Three proposed lower bounds for masses 2, 1 and 4 and charges −1, −1/2 and 2

In the 3D continuum (ħ = 1), three particles with masses 2, 1 and 4 and charges −1, −1/2 and 2 have
H = p₁²/4 + p₂²/2 + p₃²/8 + 1/(2r₁₂) − 2/r₁₃ − 1/r₂₃.
E is the bottom of the spectrum at zero total momentum.
Test these claims.
(a) Particle 1 has at least −8/3, and screens particle 2's attraction from 1 to 1/2, so E ≥ −8/3 − 0.8·(1/2)²/2.
(b) With reduced masses the bare state is exp(−8r₁₃/3 − 0.8r₂₃), where ⟨r₁₂⟩ ≤ 1.980. Bazley's projection gives E ≥ −46/15 + min((1/2)/1.980, 0.3).
(c) With reduced masses 4/3 and 0.8, the cross term p₁·p₂ vanishes for s orbitals and the repulsion is positive, so E ≥ −8/3 − 0.4.

Final and intermediate bounds are rounded outwards (lower ones down, upper ones up) unless marked otherwise, with their coefficients rounded in the safe direction and the masses around a fixed centre up. The gap comes from the printed bounds.

1. A trial state. Any state's mean energy bounds E from above. Put r₁₂ = x + y, r₁₃ = x + z, r₂₃ = y + z, with volume r₁₂r₁₃r₂₃ dx dy dz. For the weight exp(−αx − βy − γz), let Π = αβγ. In units of 1/Π³, the overlap (the integral of 1) is 2(α + β + γ)(αβ + αγ + βγ) − 4Π, and the integral of 1/r₁₂ is 2α²β² + (α + β + γ)Π. By parts, ψ = e^(−F) has ⟨p²⟩ = ⟨∇²F⟩/2. Take ψ = exp(−3r₁₃ − r₂₃/2).
ψ² has (α, β, γ) = (6, 1, 7), Π = 42 and overlap 2·14·55 − 4·42 = 1372. 1/r₁₂ gives 2·6² + 588 = 660, 1/r₁₃ gives 2·42² + 588 = 4116 and 1/r₂₃ gives 2·7² + 588 = 686.
Then p₁² gives 3·4116 = 12348, p₂² gives (1/2)·686 = 343 and p₃² gives 3·4116 + (1/2)·686 = 12691. The kinetic energy is (1/4)·12348 + (1/2)·343 + (1/8)·12691 = 38759/8 and the net attraction is −(1/2)·660 + 2·4116 + 686 = 8588.
Multiplying the exponents by λ gives ⟨H⟩ ≤ 3.53125λ² − 6.25947λ. At λ ≈ 0.8863, E ≤ −6.25947²/(4·3.53125) ≤ −2.7738.

2. A bound that holds. Since p₃² = (p₁ + p₂)² = 0.6p₁² − 3p₂²/2 + (5/2)(0.4p₁ + p₂)², the kinetic energy is at least that of masses 1.54 and 1.6 around a fixed centre. Without 1/(2r₁₂) the ground state is exp(−3.08r₁₃ − 1.6r₂₃), at −3.08 − 0.8 = −3.88, and the next level is 0.6 higher. The bare ground state has ⟨r₁₂⟩ = 3/6.16 + 3/3.2 − (3·3.08² + 7·3.08·1.6 + 3·1.6²)/(2·4.68³) ≤ 1.080, so by Cauchy–Schwarz 1/(2r₁₂) is at least (1/2)/1.080 times its projector. That lifts this one state and leaves the next level where it is.
E ≥ −3.88 + min((1/2)/1.080, 0.6) = −4613/1350 ≥ −3.4171.

3. The claims.
(a) comes to −2.7667 (rounded down), and is false: the trial state lies at least 0.0071 below it. By Newton's theorem 1/(2r₂₃) is the most that a spherical cloud can repel, so this is an upper bound.
(b) comes to about −2.8141, which the bounds here don't decide. The argument fails. That state isn't an eigenfunction without repulsion. The term (1/4)p₁·p₂ takes both signs, and a correlated state can make it negative.
(c) comes to about −3.0667, which the bounds here don't decide. The argument fails. The term (1/4)p₁·p₂ takes both signs, and a correlated state can make it negative.

Result: −3.4171 ≤ E ≤ −2.7738. The gap is 23.2% of the trial state's total binding, 2.7738.